Band minimum with Rashba spin–orbit coupling and a Zeeman term, in a rectangular lattice with plane group pm

A spin-½ particle in the infinite plane has H = p² + 1.5 p₁σy − 1.5 p₂σx + 1.5 σz + V, where p₁ and p₂ are the components of −i∇ along ∇x and across it (on the side of ∇y), and

V = −0.8 C₁ + 1.5 C₂ + C₃
C₁ = sin y
C₂ = cos x cos y
C₃ = cos x sin y

The coordinates are the phases bᵢ·r of the cell's reciprocal basis, so ∇² = ∂x² + 2∂y², with energies in units of ħ²b₁²/2m. Reciprocal vectors G = (h, j) have integer entries, and |G|² = h² + 2j². Bound its least energy E₁ over all Bloch vectors. Γ is the point k = 0.

Bounds are rounded outwards (lower ones down, upper ones up), and squared distances are rounded up. Percentages come from the printed numbers.

Term by term V ≥ −(0.8×1 + 1.5×1 + 1×1) = −3.3, and subdividing the cell proves V ≥ v = −2.35. First bound E₀, the least energy of p² + V, whose eigenfunction is positive and so fully symmetric.

function | t = p² | mean square
f₁ = 1 | 0 | 1
f₂ = sin y | 2 | 1/2
f₃ = cos x cos y | 3 | 1/4
f₄ = cos x sin y | 3 | 1/4
f₅ = cos 2x | 4 | 1/2
f₆ = cos 2y | 8 | 1/2
f₇ = sin 2y | 8 | 1/2
f₈ = cos x sin 2y | 9 | 1/4
f₉ = cos 2x cos 2y | 12 | 1/4
f₁₀ = cos 2x sin 2y | 12 | 1/4

C₁f₁ = f₂
C₂f₁ = f₃
C₃f₁ = f₄
Vf₁ = −0.8 f₂ + 1.5 f₃ + f₄
C₁f₃ = (1/2) f₈
C₂f₃ = (1/4) f₁ + (1/4) f₅ + (1/4) f₆ + (1/4) f₉
C₃f₃ = (1/4) f₇ + (1/4) f₁₀
Vf₃ = 0.375 f₁ + 0.375 f₅ + 0.375 f₆ + 0.25 f₇ − 0.4 f₈ + 0.375 f₉ + 0.25 f₁₀

Orthogonal to f₁ and f₃, p² + V ≥ t + v ≥ 1 − 2.35 = −1.35. So E = −1.351 is a lower bound if the Schur complement of p² + V − E on f₁ and f₃ is nonnegative. Each other function lowers that by at most the product of its couplings over t + v − E, which leaves [[a, b], [b, c]], with
a = 1.351 − 0.32/1.001 − 0.25/2.001 ≥ 0.9063
c = 1.08775 − 0.0703125/3.001 − 0.1015625/7.001 − 0.04/8.001 − (13/256)/11.001 ≥ 1.0401
b = 0.375
As a > 0 and ac ≥ b², E₀ ≥ −1.351. From above, f₁ + u f₃ has energy (0.75 u + 0.75 u²)/(1 + 0.25 u²), and u = −0.47 gives E₀ ≤ −0.177. More functions give −0.436 ≤ E₀ ≤ −0.435.

Without V the least energy is min [p² − √(2.25 p² + 2.25)] = −1.5, so E₁ ≥ −3.85. Multiplying the minimizing spinor plane wave by that eigenfunction gives E₁ ≤ E₀ − 1.5 ≤ −1.93. Completing squares, H = (p₁ + 0.75σy)² + (p₂ − 0.75σx)² − 1.125 + 1.5σz + V. A gauge field, even a matrix one, can't bring the kinetic energy below that of the spinor's modulus, so this diamagnetic inequality gives E₁ ≥ E₀ − 1.125 − 1.5 ≥ −3.07. Or give a share s of p² to the spin terms and the rest to V, and add the two parts' least energies. These rows include the best of s = 0.1, 0.2, …, 0.9:

s | spin part ≥ | lattice part ≥ | E₁ ≥
0.3 | −2.18 | −0.62 | −2.80
0.5 | −1.63 | −0.82 | −2.45
0.7 | −1.51 | −1.12 | −2.63

V's symmetries, with the spin turned to match and time reversed for each reflection, leave 1/2 of the zone, a quadrilateral with corners X = (1/2, 0), X′ = (−1/2, 0), S = (1/2, 1/2) and S′ = (−1/2, 1/2). Keep 130 spinor waves, and use H ≥ p² − 1.5 |p| − 3.85 on the rest, with |p| ≥ |G| − max |k|, in a Schur complement at energy 0.8, to get a lower matrix. Cut the domain into cells, and let μ be the lower matrix's least eigenvalue at k, which is at most the lowest band there. For any point c, μ − |k − c|² is concave in k, so its least value at the corners bounds the whole cell. With rounded entries, eight triangles give E₁ ≥ −2.31:

corners | μ there | c | squared distance to c | least difference
(0, 0), X′, (0, 1/4) | −2.21, −2.21, −2.21 | (−0.25, 0.12) | 0.10, 0.10, 0.10 | −2.31
(0, 1/4), X′, (−1/2, 1/4) | −2.21, −2.21, −2.21 | (−0.25, 0.12) | 0.10, 0.10, 0.10 | −2.31
(0, 1/4), (−1/2, 1/4), S′ | −2.21, −2.21, −2.21 | (−0.25, 0.38) | 0.10, 0.10, 0.10 | −2.31
(0, 1/4), (0, 1/2), S′ | −2.21, −2.21, −2.21 | (−0.25, 0.38) | 0.10, 0.10, 0.10 | −2.31
(0, 1/4), S, (0, 1/2) | −2.21, −2.21, −2.21 | (0.25, 0.38) | 0.10, 0.10, 0.10 | −2.31
X, (0, 0), (0, 1/4) | −2.21, −2.21, −2.21 | (0.25, 0.12) | 0.10, 0.10, 0.10 | −2.31
X, (1/2, 1/4), (0, 1/4) | −2.21, −2.21, −2.21 | (0.25, 0.12) | 0.10, 0.10, 0.10 | −2.31
(1/2, 1/4), S, (0, 1/4) | −2.21, −2.21, −2.21 | (0.25, 0.38) | 0.10, 0.10, 0.10 | −2.31

Ritz's value at (1/8, 1/2), found by the bisection below, gives E₁ ≤ −2.20845. The slack is the distance to the best upper bound, as a share of E₀ − E₁ ≈ 1.77. Now bisect the worst cell repeatedly, each half keeping its parent's bound if that is better. Here the corner values and distances aren't rounded.

method | E₁ ≥ | slack | time
diamagnetic | −3.07 | 49% | –
sharing, s = 0.5 | −2.45 | 14% | –
two triangles | −2.59 | 22% | 21 ms
eight triangles | −2.300 | 5.2% | 0.1 s
30 triangles | −2.240 | 1.8% | 0.5 s
120 triangles | −2.2138 | 0.30% | 2.2 s
500 triangles | −2.20876 | 0.018% | 9.3 s

So −2.20876 ≤ E₁ ≤ −2.20845. At Γ the band is at least −2.2027, so the minimum isn't there. The spin terms gain between 1.18 and 1.19 times what they do without V. At other couplings:

spin–orbit terms times | E₀ − E₁ | without V | a near-best k
0.5 | [1.54, 1.55] | 1.50 | (0, 0)
1 | [1.77, 1.78] | 1.50 | (0.13, 0.50)
1.5 | [2.34, 2.35] | 1.71 | (0, 0.50)